Lattice gas on the hyperkagome lattice, with V₁, V₂, V₂′ and W

The infinite hyperkagome lattice has sites (1,−1,−1), (2,0,−1), (−1,1,−1), (1,0,0), (0,1,0), (−1,2,0), (−1,−1,1), (0,0,1), (2,2,1), (0,−1,2), (2,1,2), (1,2,2), repeated with periods (4,0,0), (0,4,0) and (0,0,4), with metric R² = x² + y² + z². Each site has an occupation n = 0 or 1, and H = Σ V nᵢnⱼ + Σ W nᵢnⱼnₖ, counting each pair once, with couplings labelled by symmetry class. W acts on every image of the triangle (2,0,−1), (1,0,0), (0,1,0) (2 per site).

class | R² | example | pairs per site
1 | 2 | (1,0,0) to (0,1,0) | 2
2 | 6 | (2,0,−1) to (0,1,0) | 2
2′ | 6 | (1,0,0) to (−1,−1,1) | 1

Bound the least energy per site E₀ at each density θ from 0 to 1/2, for (V₁, V₂, V₂′, W) = (−4, 1, 1, 1).

With spatial averages θ = ⟨n⟩, P = ⟨nᵢnⱼ⟩ and T = ⟨nᵢnⱼnₖ⟩, the energy per site is E = 2V₁P₁ + 2V₂P₂ + V₂′P₂′ + 2WT. An inequality that holds in every state of a small cluster can be averaged over all the cluster's symmetry images. That makes it a linear constraint on these moments in any configuration, periodic or not. Below, a, b, c, … are the values on a cluster's sites, in order, and brackets give the classes of their pairs. Coexisting domains of two structures attain the chord between their points (θ, E). Kanamori's method proves a chord to be E₀ by writing E minus the chord as a sum of nonnegative terms.

For (−4, 1, 1, 1), E = −8P₁ + 2P₂ + P₂′ + 2T. A search of periodic cells suggests these structures, with moments (θ, P₁, P₂, P₂′, T):
I: the empty lattice; (0, 0, 0, 0, 0); E = 0
II: particles only at (3,2,−4), (2,2,−3), (3,3,−3), (1,0,0), (0,1,0), (0,0,1), (2,1,2), (2,0,3), (3,1,3), (1,2,6), (0,3,6), (1,3,7), with periods (4,0,0), (0,4,0), (0,0,12) (36-site cell, space group P2₁2₁2₁); (1/3, 1/6, 0, 0, 0); E = −4/3
III: particles only at (1,−1,−5), (2,0,−5), (3,1,−5), (1,3,−5), (1,−2,−2), (1,−1,−1), (2,0,−1), (−5,−2,0), (3,−2,0), (7,−2,0), (1,0,0), (5,0,0), (0,1,0), (7,2,0), (1,4,0), (5,4,0), (0,5,0), (4,5,0), (2,−2,1), (6,−2,1), (−5,−1,1), (7,−1,1), (0,0,1), (2,2,1), (6,2,1), (7,3,1), (0,4,1), (4,4,1), (1,−2,2), (0,−1,2), (−2,1,2), (2,1,2), (1,2,2), (0,3,2), (2,5,2), (−6,0,3), (−2,0,3), (−5,1,3), (−1,1,3), (−1,5,3), (0,1,4), (0,5,4), (0,0,5), (0,−1,6), (1,2,6), (0,3,6), (1,−1,7), (1,3,7), with periods (4,0,4), (0,8,0), (8,4,−8) (96-site cell, space group P2₁); (1/2, 5/16, 1/8, 1/8, 1/8); E = −15/8

On the triangle a (2,0,−1), b (1,0,0), c (0,1,0) [ab, bc in class 1; ac in 2], the integer N = a−b+c has ⟨N⟩ = θ and ⟨N²⟩ = 3θ − 4P₁ + 2P₂, so N(N−1) ≥ 0 gives L₁ = θ − 2P₁ + P₂ ≥ 0.
On the triangle a (2,0,−1), b (1,0,0), c (0,1,0) [ab, bc in class 1; abc in T], L₂ = ⟨b(1−a)(1−c)⟩ = θ − 2P₁ + T ≥ 0.
Chord I–II is exact, as E + 4θ = 2L₁ + 2L₂ + P₂′ ≥ 0.
On (1,−1,−1), (1,0,0), (0,1,0) [ab, bc in 1; ac in 2′], (a−b+c)(a−b+c−1) ≥ 0 gives L₃ = θ − 2P₁ + P₂′ ≥ 0.
On a (2,1,−2), b (1,−1,−1), c (2,0,−1), d (3,1,−1), e (1,0,0), f (0,1,0), g (4,1,0), k (3,2,0), l (0,0,1), m (2,2,1), o (3,3,1), p (2,1,2), r (1,2,2), add these lines, whose means follow the arrows:
  −(c + f + k + p) − 2(b + e + m + o) − 4(a + g) → −20θ
  fl + pr − (ef + el + mp + mr) − 3(cd + ce + dk + km) → −14P₁
  3(ak + cg + de + dm) + ab + bl + cf + go + kp + or → 18P₂
  4(ae + ck + gm) + 2(bf + op) → 16P₂′
  2em − (fr + lp) → 0, in a further class 2‴, with R² = 6
  abc + adk + bel + cdg + cef + gko + kmp + mor → 8T
Over 2¹³ states the least sum is −10, so L₄ = 5 − 10θ − 7P₁ + 9P₂ + 8P₂′ + 4T ≥ 0.
On a cluster of 13 sites, optimized weights (not listed), checked on all 2¹³ states, give L₅ = 15 − 23θ − 36P₁ + 30P₂ + 28P₂′ + 18T ≥ 0.
Chord II–III is not proved: E − (−(13/4)θ − 145/524) = (389/262)L₁ + (457/262)L₂ + (70/131)L₃ + (5/131)L₄ + (3/524)L₅ ≥ 0 falls 7/262 short, at moments (55/131, 30/131, 5/131, 5/131, 5/131) for which no structure was found.

A linear program at fixed θ also bounds E₀, starting from the range that the one-site moment leaves each term alone (Fréchet's inequalities). The table gives its bound at the θ of II and III as larger clusters are admitted, and the worst gap there, relative to the 7/8 by which III beats a random arrangement with the same θ, which has E = −1.

θ | 1/3 | 1/2 | gap
each term alone (Fréchet) | −8/3 | −4 | 243%
plus L on ≤ 3 sites | −4/3 | −2 | 14%
plus L on ≤ 13 sites | −4/3 | −19/10 | 2.9%

The searches whose results were kept took 0.8 s.